Ground state of a quantum graph with one independent loop and three Dirichlet ends

The wires are AO, BO of length 1; AB, AC, BD, CD, CE, EF, EG, FH, FI, DO of length 2. On each, the Hamiltonian is −d²/dx². At an end marked O, ψ = 0. At the vertices A to I, ψ is continuous and its outgoing slopes add up to zero. Bound the lowest level λ₁.

Bounds are rounded outwards (lower ones down, upper ones up), and the tabulated energies are rounded up. Gaps come from the printed bounds.

The total length is 22, and cutting CE, EF, EG, FH or FI would isolate a part from O, so rearrangement onto an interval with one free end gives λ₁ ≥ π²/1936 ≥ 0.00509.

The torsion function w solves −w″ = 1. Its vertex values, named after the vertices, obey Σ(own − neighbour's)/ℓ = Σℓ/2, summed over a vertex's wires, of lengths ℓ:

4A − B − C = 5
−A + 4B − D = 5
−A + 3C − D − E = 6
−B − C + 3D = 6
−C + 3E − F − G = 6
−E + 3F − H − I = 6
−E + G = 2
−F + H = 2
−F + I = 2

So (A, B, C, D, E, F, G, H, I) = (444, 331, 1175, 610, 2147, 2687, 2255, 2795, 2795)/54.

wire | ℓ | w, with x from the first end | maximum | ∫w | ∫w²
AB | 2 | 74/9 − 5x/108 − x²/2 | 74/9 at A | 15.0 | 113.6
AC | 2 | 74/9 + 839x/108 − x²/2 | 21.76 at C | 30.6 | 500.2
BD | 2 | 331/54 + 43x/12 − x²/2 | 305/27 at D | 18.1 | 168.2
CD | 2 | 1175/54 − 457x/108 − x²/2 | 21.76 at C | 607/18 | 586.9
CE | 2 | 1175/54 + 10x − x²/2 | 39.76 at E | 1679/27 | 1987.5
EF | 2 | 2147/54 + 6x − x²/2 | 49.76 at F | 2435/27 | 4083.4
EG | 2 | 2147/54 + 2x − x²/2 | 41.76 at G | 2219/27 | 3377.9
FH | 2 | 2687/54 + 2x − x²/2 | 51.759 at H | 2759/27 | 5221.6
FI | 2 | 2687/54 + 2x − x²/2 | 51.759 at I | 2759/27 | 5221.6
AO | 1 | 74/9 − 139x/18 − x²/2 | 74/9 at A | 151/36 | 23.2
BO | 1 | 331/54 − 152x/27 − x²/2 | 6.130 at B | 85/27 | 13.0
DO | 2 | 305/27 − 251x/54 − x²/2 | 305/27 at D | 323/27 | 92.9

For a positive function, the least value of −w″/w is a lower bound (Barta), so λ₁ ≥ 1/max w ≥ 0.01932. As a trial state, w gives λ₁ ≤ ∫w/∫w² ≈ 555.7/21390, at most 0.02598.

A bound on λ₂ comes from the trace of the Green function. Between vertices it is the inverse R of the conductance matrix, and 27R has the lower triangle

A: 18
B: 6 17
C: 12 7 41
D: 6 8 16 26
E: 12 7 41 16 95
F: 12 7 41 16 95 149
G: 12 7 41 16 95 95 149
H: 12 7 41 16 95 149 95 203
I: 12 7 41 16 95 149 95 149 203

Setting ψ = 0 at all vertices lowers no level, and reduces Σ1/λₙ by T = Σℓ(Rᵤᵤ + Rᵤᵥ + Rᵥᵥ)/3 = (82 + 142 + 102 + 166 + 354 + 678 + 678 + 1002 + 1002 + 18 + 17 + 52)/81 = 53. It leaves the lowest levels π²/4 and π²/4. So 1/λ₁ ≤ T + 4/π², or λ₁ ≥ 0.01872, and 1/λ₂ ≤ T + 8/π² − 1/0.02598, or λ₂ ≥ 0.0652.

The energy of w is 555.7/21390 ≈ 0.02598, and its variance is 22/21390 − 0.02598² ≈ 0.0003536. Temple's bound is 0.02598 − 0.0003536/(0.0652 − 0.02598), so λ₁ ≥ 0.01696, no better than Barta's 0.01932. Each further step solves −v″ = w and replaces w by v. The table gives its energy and variance, and Temple's bound both with λ₂ ≥ 0.0652 and with λ₂ ≥ 0.185, which an exact count of levels proves.

step | upper | variance | lower, with 0.0652 | with 0.185 | smaller gap/upper | time so far
1 | 0.02598 | 0.0003536 | 0.01696 | 0.02375 | 8.6% | <1 ms
2 | 0.024656 | 3.3×10⁻⁶ | 0.024574 | 0.024635 | 0.085% | 2 ms
3 | 0.02463773 | 4.9×10⁻⁸ | 0.02463652 | 0.02463742 | 0.0013% | 3 ms
4 | 0.02463744175 | 8.14×10⁻¹⁰ | 0.0246374216 | 0.0246374366 | 2.1×10⁻⁵% | 5 ms